Raising a lower bound with dressed operators: 3 electrons in 3 orbitals of the radical [CH2]C(=O)N=N with its N4–N5–H8 angle at 120°

The radical C₂H₃N₂O (SMILES [CH2]C(=O)N=N, with its heavy atoms numbered from the left), with its N4–N5–H8 angle set to 120°. Bond lengths in Å: N4–N5 1.19. We keep 3 electrons in 3 localized ROHF/6-31G orbitals of the doublet, and freeze the other 34. Filled in the mean field: 1 = π(N4–N5). Half filled: 2 = p(C1) − p(O). Empty: 3 = π*(N4–N5).

Let a_p and b_p remove an up and a down electron from orbital p, and E_pq = a_p†a_q + b_p†b_q. Then H = Σ h_pq E_pq + ½ Σ (pq|rs) (E_pq E_rs − δ_qr E_ps) is defined by these rounded integrals, with h_pq = h_qp and (pq|rs) = (qp|rs) = (rs|pq). Any others are set to zero. That can drop small repulsion integrals, apart from their mean field, which we add to h. With that and the rounding, this H is only a model of the active space. Energies are in millihartree.
h11 = −1275, h22 = −823, h33 = −915, h12 = 5, h13 = −44, h23 = −21
(11|11) = 520, (11|22) = 197, (11|33) = 542, (22|22) = 473, (22|33) = 197, (33|33) = 589
(12|12) = 3, (13|13) = 175, (23|23) = 5
(11|12) = −21, (11|13) = 13, (11|23) = 15, (22|12) = 16, (22|13) = 30, (22|23) = −24, (33|12) = −24, (33|13) = −2, (33|23) = 18
(12|13) = 10, (12|23) = −3, (13|23) = −14

E₀ is the lowest energy of this finite-basis H for 3 electrons with total spin 1/2. ⟨H⟩ is linear in the moments γ_pq = ⟨E_pq⟩ and Γ(pq|rs) = ⟨E_pq E_rs⟩ − δ_qr γ_ps, the spin-free one- and two-electron reduced density matrices (RDMs). As H is real, we can take the state to be real, with γ_pq = γ_qp and Γ(pq|rs) = Γ(rs|pq) = Γ(qp|sr). Minimizing ⟨H⟩ over all values of the moments that meet a chosen set of necessary conditions is a semidefinite program, and gives a lower bound (the variational 2-RDM method, or bootstrap).

Our operators are the excitations E_pq, the triplet excitations M_pq = √6 b_p†a_q, the singlet pairs S_pq = b_q a_p + b_p a_q, the triplet pairs T_pq = √6 a_q a_p, the hole pairs S† and T†, and c_p = √2 a_p and c†. The square roots only clear fractions. Averaging a state over all directions of its spin leaves γ and Γ unchanged, so we always do so, for trial states too. Then γ and Γ determine the averages of our operators' products. Normal ordering gives
⟨E_pq†E_rs⟩ = δ_pr γ_qs + Γ(qp|rs)
⟨M_pq†M_rs⟩ = 3δ_pr γ_qs − Γ(qp|rs) − 2Γ(qs|rp)
⟨S_pq†S_rs⟩ = Γ(pr|qs) + Γ(ps|qr)
For holes, add 2δ_pq w_rs + 2δ_rs w_pq − δ_ps w_rq − δ_rq w_ps to each Γ(pq|rs), where w = δ − γ.

The N-representability conditions that we impose are:
- Sum rules, two for the number of electrons and one for the total spin: Σ γ_pp = 3, Σ_r Γ(pq|rr) = 2γ_pq and Σ Γ(pq|qp) = 0.
- Box bounds: 0 ≤ γ_pp ≤ 2, 0 ≤ Γ(pp|qq) ≤ 4, and any other γ is within ±1 and Γ within ±2.
- ⟨A†A⟩ ≥ 0 for each single operator A above.
- The square O†O has ⟨O†O⟩ ≥ 0 for every real combination O of the operators in a chosen basis, so that their moment matrix ⟨A†B⟩ is positive semidefinite. It has a block for each type of operator, and the constant 1 counts as type E. Complete blocks give the P (S, T), Q (S†, T†) and G (E, M) conditions.

This H is small enough to diagonalize, so we do that first. To make a trial state, we take the main kets of the exact lowest state, and optimize and round their amplitudes. This trial state, which we don't normalize, gives an upper bound. In its kets, pq creates the singlet pair a_p†b_q† + a_q†b_p†, pp creates a_p†b_p†, and a lone p creates a_p†.
ψ = 100|11 2⟩ − 21|33 2⟩ + 2|22 3⟩ − 2|33 1⟩ + |12 3⟩
Its energy is U ≈ −2499.974, and its correlation energy, counted from its first ket, is 38. The orbitals hold 1.91, 1.00 and 0.09 electrons. By the gap we mean U minus the lower bound, and by a gain or loss a rise or fall of the lower bound. We also solve with complete blocks beforehand, and use that bound and E₀ to judge our progress and decide when to stop.

We start with these operators in the basis:
Complete blocks: S, T, T†
The bound is then −2535.0.

The solver's cost grows with the size of the moment matrix, so here we add dressed operators: fixed combinations of up to 4 terms, each of which takes only one row. To find candidates, we take the matrix that each block would have if it were complete, as 1 − θ times its value at the minimizer plus θ times its value in ψ. We search it for small submatrices with a negative eigenvalue, and round the lowest eigenvectors of the most promising. There are three ways to use each: imposing only its own square, adding it to the basis as one operator, so that it can mix with the others in its block, and adding each of its terms separately. Each way includes the one before. At each step we try each candidate as one operator, and keep the one that gains most. Afterwards we compare the three ways for the winner and a random sample of the others. Choices are made before rounding, and ties or very near ties are broken arbitrarily. Gains, losses and computed bounds follow from the rounded gaps, so a very small gain or loss shows as zero. Moments, matrix entries, weights and other diagnostics are each rounded from unrounded values, so they can disagree in the last digits, or show as zero when small. Numbers are computed in floating point unless they are called proved. Proved bounds are rounded outwards, and the windows between them come from the printed numbers, as do percentages. By the minimizer we mean the optimal moments, taken near their analytic centre if they aren't unique.

The dual solution is a certificate: it writes ⟨H⟩ as the bound plus nonnegative terms, such as weighted squares. A term's slack is its value in ψ, so the slacks add up to the gap and show where the bound, or ψ, falls short. In a tight certificate, an operator's square can therefore have a large weight only if the operator nearly annihilates ψ. A certificate's split into squares isn't unique, so squares that we quote in different places can come from different splits.

Step 1. The gap is 35.0. We try 14 candidates, and show 6.
Slack in each block or other part of the certificate, leaving out any that rounds to zero: single operators 4.8, S 13.0, T 9.2, T† 8.0.
Terms with most slack, taking at most one from each block: the square of T13† + 0.27 T23† − 0.03 T12† with weight 38 has 8; the square of T23 − 0.17 T12 + 0.06 T13 with weight 39 has 8.
The minimizer has Γ(11|12) = 0.61 (0.00 in ψ; coefficient −42 in ⟨H⟩, counting every term with this moment). For A = S11†, B = S12† and C = S13†,
⟨A†A⟩ = 4 − 4γ11 + 2Γ(11|11) = 0
⟨A†B⟩ = −2γ12 + 2Γ(11|12) = 0.69, ⟨B†B⟩ = 2 − γ11 − γ22 + Γ(11|22) + Γ(12|21) = 0.21
⟨A†C⟩ = −2γ13 + 2Γ(11|13) = 0.31, ⟨B†C⟩ = −γ23 + Γ(11|23) + Γ(12|31) = −0.23, ⟨C†C⟩ = 2 − γ11 − γ33 + Γ(11|33) + Γ(13|31) = 0.02
So O = A − 0.8B − 0.6C has ⟨O†O⟩ = −1.6, against 0.21 in ψ.
θ | O | ⟨O†O⟩ | in ψ | gain from its square | as one operator | as separate terms
0.7 | E12 + E22 − 0.6 E11 | −1.2 | 0.12 | 16.0 | 16.0 | 18.6
0.7 | M12 + 0.9 M11 | −1.4 | 0.15 | 12.0 | 12.0 | 13.7
0 | S12† − 0.7 S11† + 0.6 S22† + 0.5 S13† | −1.9 | 0.13 | 18.0 | 18.0 | 24.2
0.7 | S11† − 0.7 S12† − 0.6 S13† + 0.2 S33† | −1.7 | 0.02 | 25.3 | 25.3 | 32.6
0 | S11† + 0.2 S33† | −0.24 | 0.002 | 11.1 | 11.1 | 11.3
0 | S11† − 0.8 S12† − 0.6 S13† | −1.6 | 0.21 | 20.8 | 20.8 | 22.1
We keep S11† − 0.7 S12† − 0.6 S13† + 0.2 S33†. To see why S11† and S33† go together, note that S11†|33 2⟩ = S33†|11 2⟩. These kets have amplitudes −21 and 100 in ψ, so they cancel in S11† + 0.21 S33†. Its square averages to 0.0015 in ψ, against 0.17 for S11† alone.

Step 2. The gap is 9.68. We try 13 candidates, and show 6.
Slack by part: single operators 0.4, S 5.1, S† 0.5, T 3.5, T† 0.2.
The off-diagonal moments that lower the minimizer's energy most, relative to ψ, are Γ(11|12) = 0.22 (0.00 in ψ; coefficient −42 in ⟨H⟩), Γ(13|31) = −0.05 (0.00 in ψ; coefficient 175 in ⟨H⟩), Γ(13|13) = −0.45 (−0.40 in ψ; coefficient 175 in ⟨H⟩) and γ13 = 0.07 (−0.01 in ψ; coefficient −88 in ⟨H⟩).
The minimizer has Γ(11|11) = 1.77 (1.91 in ψ) and γ13 = 0.07 (−0.01 in ψ; coefficient −88 in ⟨H⟩). For A = S11†, B = S13†, C = S23† and D = S33†,
⟨A†A⟩ = 4 − 4γ11 + 2Γ(11|11) = 0
⟨A†B⟩ = −2γ13 + 2Γ(11|13) = −0.29, ⟨B†B⟩ = 2 − γ11 − γ33 + Γ(11|33) + Γ(13|31) = 0.01
⟨A†C⟩ = 2Γ(12|13) = −0.37, ⟨B†C⟩ = −γ12 + Γ(12|33) + Γ(13|32) = −0.11, ⟨C†C⟩ = 2 − γ22 − γ33 + Γ(22|33) + Γ(23|32) = 0.95
⟨A†D⟩ = 2Γ(13|13) = −0.89, ⟨B†D⟩ = −2γ13 + 2Γ(13|33) = −0.10, ⟨C†D⟩ = −2γ23 + 2Γ(23|33) = 0.10, ⟨D†D⟩ = 4 − 4γ33 + 2Γ(33|33) = 3.78
So O = A + 0.7B + 0.3C + 0.2D has ⟨O†O⟩ = −0.80, against 0.065 in ψ.
θ | O | ⟨O†O⟩ | in ψ | gain from its square | as one operator | as separate terms
0.7 | E13 − 0.7 E22 + 0.4 E11 + 0.2 E31 | −0.40 | 0.030 | 2.13 | 2.13 | 5.46
0 | M11 − M13 + 0.4 M21 | −0.81 | 0.66 | 0.71 | 0.71 | 0.87
0.7 | M13 − 0.6 M11 − 0.2 M31 | −0.38 | 0.003 | 1.22 | 1.22 | 3.74
0 | S11† + 0.2 S33† | −0.21 | 0.002 | 4.60 | 5.46 | 5.66
0 | S11† + 0.7 S13† + 0.3 S23† + 0.2 S33† | −0.80 | 0.065 | 4.10 | 4.81 | 8.78
0 | S11† + S13† | −0.57 | 0.16 | 1.77 | 2.04 | 2.93
We keep S11† + 0.2 S33†.

Step 3. The gap is 4.22. We try 13 candidates, and show 6.
The minimizer has γ13 = 0.05 (−0.01 in ψ; coefficient −88 in ⟨H⟩) and Γ(12|13) = −0.15 (−0.02 in ψ; coefficient 20 in ⟨H⟩). For A = S11†, B = S13†, C = S23† and D = S33†,
⟨A†A⟩ = 4 − 4γ11 + 2Γ(11|11) = 0.20
⟨A†B⟩ = −2γ13 + 2Γ(11|13) = −0.16, ⟨B†B⟩ = 2 − γ11 − γ33 + Γ(11|33) + Γ(13|31) = 0.00
⟨A†C⟩ = 2Γ(12|13) = −0.31, ⟨B†C⟩ = −γ12 + Γ(12|33) + Γ(13|32) = −0.06, ⟨C†C⟩ = 2 − γ22 − γ33 + Γ(22|33) + Γ(23|32) = 0.94
⟨A†D⟩ = 2Γ(13|13) = −0.88, ⟨B†D⟩ = −2γ13 + 2Γ(13|33) = −0.08, ⟨C†D⟩ = −2γ23 + 2Γ(23|33) = 0.01, ⟨D†D⟩ = 4 − 4γ33 + 2Γ(33|33) = 3.78
So O = A + 0.8B + 0.3C + 0.2D has ⟨O†O⟩ = −0.41, against 0.065 in ψ.
θ | O | ⟨O†O⟩ | in ψ | gain from its square | as one operator | as separate terms
0 | E13 − 0.8 E22 + 0.4 E11 + 0.3 E31 | −0.20 | 0.044 | 0.56 | 0.56 | 0.94
0.7 | E13 − 0.6 E22 + 0.3 E11 + 0.2 E31 | −0.15 | 0.016 | 0.62 | 0.62 | 0.94
0.7 | M11 − M13 + 0.2 M31 | −0.41 | 0.004 | 0.68 | 0.68 | 0.70
0 | S22† + 0.8 S12† | −0.27 | 0.016 | 0.89 | 0.94 | 2.60
0 | S11† + 0.8 S13† + 0.3 S23† + 0.2 S33† | −0.41 | 0.065 | 1.32 | 2.05 | 3.32
0 | S13† + 0.5 S12† | −0.021 | 0.0074 | 0.54 | 1.59 | 1.59
We keep S11† + 0.8 S13† + 0.3 S23† + 0.2 S33†. Since S13† puts an electron into the nearly full π(N4–N5), it nearly annihilates ψ, and its square averages to only 0.0005 there.

Step 4. The gap is 2.172. We try 12 candidates, and show 5.
Terms with most slack: the square of S33 + 0.55 S23 + 0.28 S11 + 0.23 S22 + … with weight 30 has 0.9; the square of S11† − 0.7 S12† − 0.44 S13† + 0.2 S33† + … with weight 28 has 0.6.
The minimizer has γ13 = −0.06 (−0.01 in ψ; coefficient −88 in ⟨H⟩) and Γ(12|13) = −0.12 (−0.02 in ψ; coefficient 20 in ⟨H⟩). For A = M13, B = M11, C = M31 and D = M21,
⟨A†A⟩ = 3γ33 − 2Γ(11|33) − Γ(13|31) = 0.32
⟨A†B⟩ = 3γ13 − 3Γ(11|13) = −0.08, ⟨B†B⟩ = 3γ11 − 3Γ(11|11) = 0.01
⟨A†C⟩ = −3Γ(13|13) = 1.35, ⟨B†C⟩ = −3Γ(11|13) = 0.11, ⟨C†C⟩ = 3γ11 − 2Γ(11|33) − Γ(13|31) = 5.67
⟨A†D⟩ = −3Γ(12|13) = 0.35, ⟨B†D⟩ = −3Γ(11|12) = 0.14, ⟨C†D⟩ = −2Γ(11|23) − Γ(12|31) = −0.05, ⟨D†D⟩ = 3γ11 − 2Γ(11|22) − Γ(12|21) = 2.81
So O = A + 0.9B − 0.3C − 0.2D has ⟨O†O⟩ = −0.26, against 0.14 in ψ.
θ | O | ⟨O†O⟩ | in ψ | gain from its square | as one operator | as separate terms
0.7 | E13 + 0.4 E22 − 0.2 E11 + 0.2 E31 | −0.044 | 0.0084 | 0.597 | 0.597 | 0.990
0 | M13 + 0.9 M11 − 0.3 M31 − 0.2 M21 | −0.26 | 0.14 | 0.427 | 0.427 | 0.854
0.7 | M11 + 0.8 M13 − 0.3 M12 − 0.2 M31 | −0.23 | 0.012 | 0.846 | 0.846 | 0.979
0 | S11† − S13† + 0.3 S33† | −0.19 | 0.030 | 0.797 | 1.027 | 1.274
0.7 | S11† − 0.9 S13† + 0.6 S22† + 0.2 S33† | −0.23 | 0.002 | 0.501 | 0.746 | 1.317
We keep S11† − S13† + 0.3 S33†.

Step 5. The gap is 1.145. We try 10 candidates, and show 6.
The minimizer has Γ(13|13) = −0.4317 (−0.402 in ψ; coefficient 175 in ⟨H⟩), γ11 = 1.902, γ13 = −0.014, γ33 = 0.0989, Γ(11|11) = 1.90, Γ(11|13) = −0.022 and Γ(13|31) = −0.0017. For O = E13 + 0.23 E31 + 0.01 E11,
⟨O†O⟩ = [γ33 + Γ(13|31)] + 0.0529[γ11 + Γ(13|31)] + 0.0001[γ11 + Γ(11|11)] + 0.46Γ(13|13) + 0.02[γ13 + Γ(11|13)] + 0.0046Γ(11|13) = 0.09720 + 0.10053 + 0.00038 − 0.19858 − 0.00072 − 0.00010 = −0.00129, against 0.0016 in ψ.
θ | O | ⟨O†O⟩ | in ψ | gain from its square | as one operator | as separate terms
0 | E13 + 0.8 E23 − 0.2 E21 + 0.2 E31 | −0.014 | 0.070 | 0.039 | 0.039 | 0.157
0.7 | E22 + 0.15 E12 − 0.1 E23 − 1 | −0.0019 | 0.00015 | 0.053 | 0.053 | 0.054
0 | E13 + 0.23 E31 + 0.01 E11 | −0.0013 | 0.0016 | 0.098 | 0.098 | 0.148
0.7 | M13 − 0.5 M11 − 0.2 M31 + 0.04 M22 | −0.028 | 0.0059 | 0.452 | 0.452 | 0.470
0.7 | S22† + 0.9 S11† + 0.2 S12† + 0.2 S33† | −0.051 | 0.0016 | 0.014 | 0.174 | 0.290
0 | S13† + 0.1 S11† | −0.0013 | 0.0014 | 0.041 | 0.247 | 0.247
We keep M13 − 0.5 M11 − 0.2 M31 + 0.04 M22. Note that M13|33 2⟩ = −M31|11 2⟩. These kets have amplitudes −21 and 100 in ψ, so they cancel in M13 − 0.21 M31. Its square averages to 0.0026 in ψ, against 0.26 for M13 alone.

Step 6. The gap is 0.693. We try 10 candidates, and show 4.
Slack by part: single operators 0.04, M 0.12, S 0.28, S† 0.16, T 0.09.
Terms with most slack: the square of S13 − 0.3 S23 + 0.13 S22 + 0.11 S33 + … with weight 76 has 0.18; the square of S11† − 0.26 S13† − 0.23 S12† + 0.22 S33† + … with weight 79 has 0.16; the square of M13 − 0.5 M11 − 0.2 M31 + 0.04 M22 with weight 20 has 0.12.
The minimizer has γ12 = 0.024 (0.004 in ψ; coefficient 10 in ⟨H⟩) and Γ(12|31) = −0.031 (0.000 in ψ; coefficient 20 in ⟨H⟩). For A = S22†, B = S13† and C = S12†,
⟨A†A⟩ = 4 − 4γ22 + 2Γ(22|22) = 0.002
⟨A†B⟩ = 2Γ(12|32) = 0.000, ⟨B†B⟩ = 2 − γ11 − γ33 + Γ(11|33) + Γ(13|31) = 0
⟨A†C⟩ = −2γ12 + 2Γ(12|22) = −0.035, ⟨B†C⟩ = −γ23 + Γ(11|23) + Γ(12|31) = −0.023, ⟨C†C⟩ = 2 − γ11 − γ22 + Γ(11|22) + Γ(12|21) = 0.09
So O = A + 0.8B + 0.5C has ⟨O†O⟩ = −0.029, against 0.0027 in ψ.
θ | O | ⟨O†O⟩ | in ψ | gain from its square | as one operator | as separate terms
0.7 | E22 − 0.5 E11 − 0.5 E33 + 0.2 E12 | −0.0052 | 0.0010 | 0.040 | 0.040 | 0.042
0.7 | M11 − 0.7 M33 − 0.15 M23 − 0.06 M13 | −0.0086 | 0.0025 | 0.022 | 0.022 | 0.088
0.7 | S22† + 0.8 S11† + 0.2 S12† + 0.16 S33† | −0.048 | 0.0009 | 0.020 | 0.111 | 0.324
0 | S22† + 0.8 S13† + 0.5 S12† | −0.029 | 0.0027 | 0.102 | 0.191 | 0.324
We keep S22† + 0.8 S13† + 0.5 S12†. Since S12† puts an electron into the nearly full π(N4–N5), it nearly annihilates ψ, and its square averages to only 0.043 there.

Step 7. The gap is 0.502. We try 8 candidates, and show 5.
Slack by part: single operators 0.06, M 0.16, S 0.09, S† 0.17, T 0.02.
Terms with most slack: the square of M13 − 0.5 M11 − 0.2 M31 + 0.04 M22 with weight 28 has 0.16; the square of S11† − 0.31 S13† + 0.23 S33† − 0.16 S12† + … with weight 82 has 0.15.
The minimizer has Γ(12|23) = 0.15 (0.02 in ψ; coefficient −6 in ⟨H⟩). For A = M13, B = M31 and C = M22,
⟨A†A⟩ = 3γ33 − 2Γ(11|33) − Γ(13|31) = 0.256
⟨A†B⟩ = −3Γ(13|13) = 1.200, ⟨B†B⟩ = 3γ11 − 2Γ(11|33) − Γ(13|31) = 5.74
⟨A†C⟩ = −2Γ(12|23) − Γ(13|22) = −0.283, ⟨B†C⟩ = −2Γ(12|23) − Γ(13|22) = −0.28, ⟨C†C⟩ = 3γ22 − 3Γ(22|22) = 3.00
So O = A − 0.2B + 0.1C has ⟨O†O⟩ = −0.010, against 0.028 in ψ.
θ | O | ⟨O†O⟩ | in ψ | gain from its square | as one operator | as separate terms
0 | E13 + 0.7 E23 + 0.2 E31 − 0.08 E21 | −0.0010 | 0.029 | 0.000 | 0.000 | 0.000
0 | M13 − 0.2 M31 + 0.1 M22 | −0.010 | 0.028 | 0.014 | 0.037 | 0.120
0 | M13 + 0.6 M11 − 0.2 M31 + 0.1 M22 | −0.023 | 0.028 | 0.036 | 0.049 | 0.120
0.7 | M11 + 0.4 M13 − 0.1 M12 − 0.09 M31 | −0.0078 | 0.00072 | 0.068 | 0.094 | 0.168
0 | S13† − 0.7 S11† − 0.15 S33† | −0.0060 | 0.0011 | 0.032 | 0.133 | 0.133
We keep S13† − 0.7 S11† − 0.15 S33†.

Step 8. The gap is 0.369. We try 3 candidates.
Slack by part: M 0.169, S 0.116, S† 0.065, T 0.015, T† 0.004.
The minimizer has Γ(13|13) = −0.415 (−0.402 in ψ; coefficient 175 in ⟨H⟩) and Γ(12|23) = 0.10 (0.02 in ψ; coefficient −6 in ⟨H⟩). For A = M13, B = M31 and C = M22,
⟨A†A⟩ = 3γ33 − 2Γ(11|33) − Γ(13|31) = 0.2743
⟨A†B⟩ = −3Γ(13|13) = 1.2450, ⟨B†B⟩ = 3γ11 − 2Γ(11|33) − Γ(13|31) = 5.723
⟨A†C⟩ = −2Γ(12|23) − Γ(13|22) = −0.182, ⟨B†C⟩ = −2Γ(12|23) − Γ(13|22) = −0.18, ⟨C†C⟩ = 3γ22 − 3Γ(22|22) = 3.00
So O = A − 0.22B + 0.05C has ⟨O†O⟩ = −0.0032, against 0.0080 in ψ.
θ | O | ⟨O†O⟩ | in ψ | gain from its square | as one operator | as separate terms
0 | M13 − 0.22 M31 + 0.05 M22 + 0.03 M32 | −0.0051 | 0.0071 | 0.064 | 0.083 | 0.141
0 | M13 − 0.22 M31 + 0.05 M22 | −0.0032 | 0.0080 | 0.039 | 0.046 | 0.070
0 | M33 + 0.1 M23 | −0.00019 | 0.00049 | 0.000 | 0.023 | 0.023
We keep M13 − 0.22 M31 + 0.05 M22 + 0.03 M32.

With 8 dressed operators, the bound is −2500.260 and the gap is 0.286. We stop here, because the gap meets our target of 0.320. We did try 4 more candidates, which would have gained up to 0.053, but we leave them out. The operators' squares alone would leave a gap of 1.683, and their separate terms (11 operators) would leave 0.228.
For comparison, a greedy search with up to 8 plain operators picks these, with the gap after each: S12† and S22† → 17.54; S11†, S13† and S33† → 1.403; S23† → 0.855.

Completing every block, which gives all of P, Q and G, would leave a gap of 0.059. Adding the T1 and T2 conditions as well, ⟨O†O + OO†⟩ ≥ 0 for every cubic O, would leave 0.030.

The sum-of-squares certificate for the conditions that we chose, rounded to rational numbers and verified in exact arithmetic, proves E₀ ≥ −2500.261. These are some of its main squares:
weight | operator | slack
201 | S13† − 0.25 S22† + … | 0.008
91 | S33 + 0.21 S11 − 0.14 S13 + 0.09 S23 + … | 0.030
74 | S13 + 0.35 S22 − 0.23 S23 + … | 0.016
73 | S11† + 0.22 S33† − 0.16 S13† − 0.13 S12† + … | 0.046
59 | T13 − 0.08 T23 + … | 0.016
36 | S22† + 0.64 S13† + 0.24 S12† + … | 0.0003
Note that S33|33 2⟩ = S11|11 2⟩. These kets have amplitudes −21 and 100 in ψ, so they cancel in S33 + 0.21 S11. Its square averages to 0.0015 in ψ, against 0.17 for S33 alone.

With the trial state, we have proved −2500.261 ≤ E₀ ≤ −2499.974, a window of 0.287, or 0.76% of ψ's correlation energy. Our earlier diagonalization gave E₀ ≈ −2500.005, so the lower bound is off by 0.256 and the upper by 0.031.